Four protons and six neutrons in the 0f7/2 shell with a delta force: bounds on the lowest I = 1, T = 1 level

Four protons and six neutrons occupy one j = 7/2 orbit, a finite basis of 16 states, as in the simplest model of ⁵⁰Cr on a ⁴⁰Ca core. In MeV,
H = −2 n₀ − 2.1 n₁ − 0.48 n₂ − 0.99 n₃ − 0.23 n₄ − 0.94 n₅ − 0.12 n₆ − 1.63 n₇,
where n_J counts the pairs of angular momentum J = 0, …, 7 (isospin 1 for even J, 0 for odd). The pair energies are those of an attractive contact force whose spin-triplet strength is 2 times its singlet strength, scaled and rounded. Bound E, the lowest of the four levels with total spin I = 1 and isospin T = 1.

Bounds are rounded outwards (lower ones down, upper ones up), and the certificate's collected terms down. Gaps and percentages come from the printed numbers.

⟨H⟩ depends only on the mean n_J ≥ 0, so minimizing it under any conditions that every state obeys bounds E from below. There are 10·9/2 = 45 pairs, so E ≥ 45·(−2.1) = −94.5. Written as a sum over pairs, T² fixes Y = n₀ + n₂ + n₄ + n₆ at T(T + 1)/2 + 3·10·8/8 = 31. Likewise I² fixes X = 2 n₁ + 6 n₂ + 12 n₃ + 20 n₄ + 30 n₅ + 42 n₆ + 56 n₇ at I(I + 1) + 10·8·j(j + 1) = 2 + 1260 = 1262. These sum rules give −63.43, at n₀ = 412/21, n₆ = 239/21 and n₇ = 14.

The square of the rank-k multipole operator (k = 2, …, 7) can't be negative. Recoupled into pairs, it is G_k = 10 + 2 Σ R_k(J) n_J ≥ 0, with R_k(J) = −8(−1)^J{7/2 7/2 J; 7/2 7/2 k} (a 6j symbol). The isovector one (k ≥ 1) is G′_k = 30 + 2 (Σ_(J even) − 3 Σ_(J odd)) R_k(J) n_J ≥ 0. The six holes form pairs too. In a channel of w = 2J + 1 (singlet) or 3(2J + 1) (triplet) states, reordering the operators counts h_J = n_J + w(1 − 2·10/16) ≥ 0 of them, so n₀ ≥ 3/4, n₁ ≥ 3/4, n₂ ≥ 15/4, n₃ ≥ 7/4, n₄ ≥ 27/4, n₅ ≥ 11/4, n₆ ≥ 39/4 and n₇ ≥ 15/4. The SO(5) quasi-spin Casimir gives n₀ = [(10 − v)(12 − v)/4 + t(t + 1) − 2]/8 at seniority v and reduced isospin t. State counting allows (v, t) = (4, 1) and (6, 1), with n₀ = 3/2 and 3/4, so n₀ ≤ 3/2.

Of these 22 inequalities the minimum violates 13. Each step imposes the violated one that raises the bound most. Only the closest runners-up are named, and bounds come from the unrounded minima.
1. Imposing n₀ ≤ 3/2 gives E ≥ −36.97, at n₀ = 3/2, n₂ = 761/36, n₆ = 301/36 and n₇ = 14. In its place, G₅ (which was −32) would give −49.29, G₇ (which was −29) would give −49.59 and G₃ (which was −35) would give −50.73.
2. Imposing n₅ ≥ 11/4 gives E ≥ −34.36, at n₀ = 3/2, n₂ ≈ 19.15, n₅ = 11/4, n₆ = 745/72 and n₇ = 45/4. In its place, n₃ ≥ 7/4 would give −35.08, n₄ ≥ 27/4 would give −36.23 and G₄ (which was −4.7) would give −36.42.
3. Imposing n₃ ≥ 7/4 gives E ≥ −32.47, at n₀ = 3/2, n₂ ≈ 17.01, n₃ = 7/4, n₅ = 11/4, n₆ = 899/72 and n₇ = 19/2. In its place, n₄ ≥ 27/4 would give −33.62.
4. Imposing n₄ ≥ 27/4 gives E ≥ −31.73, at n₀ = 3/2, n₂ = 116/9, n₃ = 7/4, n₄ = 27/4, n₅ = 11/4, n₆ = 355/36 and n₇ = 19/2. In its place, G₄ (which was −4.4) would give −31.95.
5. G′₁ = 30 − (126 n₀ − 354 n₁ + 102 n₂ − 234 n₃ + 46 n₄ − 18 n₅ − 42 n₆ + 294 n₇)/63 is −29.3 there. Imposing G′₁ ≥ 0 gives E ≥ −31.58, at n₀ = 3/2, n₁ ≈ 2.13, n₂ = 155/16, n₃ = 7/4, n₄ = 27/4, n₅ = 11/4, n₆ = 209/16 and n₇ ≈ 7.37. In its place, G₇ (which was −5.2) would give −31.61.
Now all 22 hold. For a certificate, subtract the conditions with rounded multipliers, collect terms, and give all 45 pairs the lowest coefficient:
H ≥ H − 1.46 (3/2 − n₀) − 0.9163 h₅ − 1.023 h₃ − 0.11 h₄ − 0.0051042 G′₁ − 1.6182 (Y − 31) − 0.0096759 (X − 1262)
≥ 65.0846 − 2.1480 n₀ − 2.1481 n₁ − 2.1480 n₂ − 2.1481 n₃ − 2.1480 n₄ − 2.1481 n₅ − 2.1480 n₆ − 2.1481 n₇
≥ 65.0846 − 45·2.1481 ≥ −31.58.
Leaving out one group at a time, the linear program falls to −34.02 without seniority, to −32.67 without the hole pairs and to −31.61 without the G′_k, and can spare the even-rank G_k or the odd-rank G_k.

Trial states in this sector bound E from above. One of greatest G₂, with n_J ≈ 1.42, 1.36, 7.36, 2.89, 9.12, 3.78, 13.10, 5.98, gives E ≤ −29.04. The best I = 1, T = 1 vector in 160 determinants (0.1 s), with n_J ≈ 1.44, 1.35, 7.31, 2.84, 9.24, 3.82, 13.02, 5.99, gives E ≤ −29.08. The best vector's excess of 2.50 MeV over −31.58 comes from the certificate's terms (multiplier times value in the unrounded state), led by 1.023·1.09 for h₃ (45%), 0.9163·1.07 for h₅ (39%), 0.11·2.49 for h₄ (11%) and 1.46·0.0577 for (3/2 − n₀) (3%).

For O of the form a†a†a† (T1) or a†a†a (T2), the three-body terms of O†O + OO† ≥ 0 cancel, which leaves 37 matrix conditions on the n_J, of size ≤ 8. Step 5 violates 17, above all T2 at rank 1/2 and isospin 1/2. That one implies −108 n₀ − 96 n₁ − 5 n₂ + 123 n₃ + 118 n₄ − 15 n₅ − 79 n₆ + 40 n₇ ≥ 0, where step 5 has −182, and this cut alone gives −31.45. With all 37, a minimum (uncertified) has n_J ≈ 1.50, 2.22, 7.78, 2.10, 8.65, 3.01, 13.08, 6.66.
conditions | E ≥ | gap | time
sum rules | −63.43 | 2260% | <1 ms
linear program | −31.58 | 164% | 3 ms
+ T1 | −31.30 | 146% | 30 ms
+ T2 | −30.74 | 109% | 60 ms
Gaps to the upper bound are shares of the 1.52 MeV of binding below −27.56, the mean energy of all T = 1 states. So −30.74 ≤ E ≤ −29.08 MeV, with the lower bound from the T2 row, whose own certificate isn't printed.

Adding ⟨H⟩ ≤ −29.08 and extremizing each n_J encloses its mean in the true lowest state.
J | linear program | + T1, T2
0 | 0.75 to 1.50 | 0.83 to 1.50
1 | 0.75 to 3.93 | 0.91 to 2.99
2 | 3.75 to 10.57 | 4.58 to 9.22
3 | 1.75 to 4.12 | 1.75 to 3.93
4 | 6.75 to 15.11 | 7.70 to 12.86
5 | 2.75 to 5.46 | 2.75 to 5.08
6 | 9.75 to 15.68 | 11.09 to 14.83
7 | 4.09 to 7.37 | 4.68 to 6.94